The vorticity at which a superconducting disc nucleates in a non-uniform field

The linearized Ginzburg–Landau operator H = (−i∇ − A)² − 16r² acts on the continuum disc r < 1, with ∂ψ/∂r = 0 at r = 1. The field is B = 6 + 12r², so A_φ = 3r + 3r³. Which angular factor e^(imφ) has the lowest level E, and what is E?

Bounds are rounded outwards (lower ones down, upper ones up). Gaps come from the printed numbers.

The enclosed flux is Φ = 3r² + 3r⁴ quanta, and sector m has the potential (m − Φ)²/r² − 16r². Since 0 ≤ Φ ≤ 6, any m < 0 or m > 6 has a higher potential everywhere than the nearer of those two, and can't be lowest. Put x = r² and write the radial function as r^|m| f(x). For f > 0 obeying the boundary conditions, a sector's lowest level lies within the range of Hf/f (Barta). When its numerator and denominator are expanded in x^j(1 − x)^(n − j), with n the larger degree, Hf/f is a weighted mean of the ratios of their coefficients. Numerical solutions suggest separating the sectors at −4.2.

m = 3: Hf = −4x f″ − 16f′ − (18 + 25x − 18x² − 9x³)f, with f′(1) = −(3/2)f(1).
  f = 31 − 26x − 12x² + 21x³ − 3x⁴ − 5x⁵ + 2x⁶, f′ = −26 − 24x + 63x² − 12x³ − 25x⁴ + 12x⁵,
  Hf/f = (−142 + 173x − 88x² + 69x³ − 121x⁴ + 3x⁵ + 224x⁶ − 167x⁷ − 9x⁸ + 18x⁹)/(31 − 26x − 12x² + 21x³ − 3x⁴ − 5x⁵ + 2x⁶).
The ratios are −142/31 ≈ −4.581, −1105/253 ≈ −4.368, −3816/896 ≈ −4.259, −7631/1813 ≈ −4.209, −9759/2321 ≈ −4.205, −8429/1961 ≈ −4.298, −4914/1100 ≈ −4.467, −1768/397 ≈ −4.453, −360/84 ≈ −4.286, −40/8 ≈ −5.000, all below −4.2.

m = 0: Hf = −4x f″ − 4f′ − (7x − 18x² − 9x³)f, with f′(1) = 0.
  f = 1, f′ = 0,
  Hf/f = −7x + 18x² + 9x³.
The ratios are 0/1 ≈ 0.00, −7/3 ≈ −2.33, 4/3 ≈ 1.33, 20/1 ≈ 20.00, all above −4.2.

m = 1: Hf = −4x f″ − 8f′ − (6 + 13x − 18x² − 9x³)f, with f′(1) = −½f(1).
  f = 7 − 9x + 4x², f′ = −9 + 8x,
  Hf/f = (30 − 133x + 219x² − 151x³ − 9x⁴ + 36x⁵)/(7 − 9x + 4x²).
The ratios are 30/7 ≈ 4.29, 17/26 ≈ 0.65, −13/38 ≈ −0.34, 8/28 ≈ 0.29, −36/11 ≈ −3.27, −8/2 ≈ −4.00, all above −4.2.

m = 2: Hf = −4x f″ − 12f′ − (12 + 19x − 18x² − 9x³)f, with f′(1) = −f(1).
  f = 7 − 8x + 3x², f′ = −8 + 6x,
  Hf/f = (12 − 133x + 242x² − 138x³ − 18x⁴ + 27x⁵)/(7 − 8x + 3x²).
The ratios are 12/7 ≈ 1.71, −73/27 ≈ −2.70, −170/41 ≈ −4.15, −90/31 ≈ −2.90, −40/12 ≈ −3.33, −8/2 ≈ −4.00, all above −4.2.

m = 4: Hf = −4x f″ − 20f′ − (24 + 31x − 18x² − 9x³)f, with f′(1) = −2f(1).
  f = 15 − 15x − 4x² + 12x³ − 6x⁴ + x⁵, f′ = −15 − 8x + 36x² − 24x³ + 5x⁴,
  Hf/f = (−60 + 87x − 177x² + 469x³ − 615x⁴ + 342x⁵ − 31x⁶ − 36x⁷ + 9x⁸)/(15 − 15x − 4x² + 12x³ − 6x⁴ + x⁵).
The ratios are −60/15 ≈ −4.00, −393/105 ≈ −3.74, −1248/311 ≈ −4.01, −2126/513 ≈ −4.14, −2080/519 ≈ −4.01, −1283/332 ≈ −3.86, −513/132 ≈ −3.89, −120/30 ≈ −4.00, −12/3 ≈ −4.00, all above −4.2.

m = 5: Hf = −4x f″ − 24f′ − (30 + 37x − 18x² − 9x³)f, with f′(1) = −(5/2)f(1).
  f = 14 − 21x + 11x² − 2x³, f′ = −21 + 22x − 6x²,
  Hf/f = (84 − 504x + 891x² − 599x³ + 83x⁴ + 63x⁵ − 18x⁶)/(14 − 21x + 11x² − 2x³).
The ratios are 84/14 ≈ 6.00, 0/63 ≈ 0.00, −369/116 ≈ −3.18, −395/112 ≈ −3.53, −148/60 ≈ −2.47, −20/17 ≈ −1.18, 0/2 ≈ 0.00, all above −4.2.

m = 6: Hf = −4x f″ − 28f′ − (36 + 43x − 18x² − 9x³)f, with f′(1) = −3f(1).
  f = 8 − 11x + 4x², f′ = −11 + 8x,
  Hf/f = (20 − 204x + 473x² − 298x³ − 27x⁴ + 36x⁵)/(8 − 11x + 4x²).
The ratios are 20/8 ≈ 2.50, −104/29 ≈ −3.59, −143/40 ≈ −3.58, 97/26 ≈ 3.73, 80/8 ≈ 10.00, 0/1 ≈ 0.00, all above −4.2.

So the ground state has m = 3. Polynomials fitted to flatten Hf/f about the numerical energies, checked exactly, for it and for m = 4, which lies about 0.475 higher:
degree | E ≥ | E ≤ | m = 4 level ≥ | ≤ | E's gap/splitting | seconds
3 | −5.8 | −3.2 | −5.7 | −2.2 | 5.5 | 0.01
4 | −4.58 | −4.31 | −4.16 | −3.78 | 0.57 | 0.01
6 | −4.448 | −4.437 | −3.975 | −3.960 | 0.023 | 0.01
8 | −4.44256 | −4.44234 | −3.96759 | −3.96733 | 4.6e-4 | 0.02
11 | −4.44245244 | −4.44245221 | −3.96745667 | −3.96745638 | 4.8e-7 | 0.03

The candidate sectors' lowest levels are about 3.320 (m = 0), −0.259 (m = 1), −3.106 (m = 2), −4.442 (m = 3), −3.967 (m = 4), −1.551 (m = 5) and 2.872 (m = 6). The commutator bound H ≥ B − 16r² would claim 2, which is false here: it omits a boundary term.

The lowest sector as B is scaled:
factor | m | lower | upper
0.3 | 1 | −8.2419 | −8.2418
0.55 | 2 | −6.9653 | −6.9652
0.85 | 3 | −5.3595 | −5.3594
1 | 3 | −4.4425 | −4.4424
1.1 | 4 | −3.7110 | −3.7109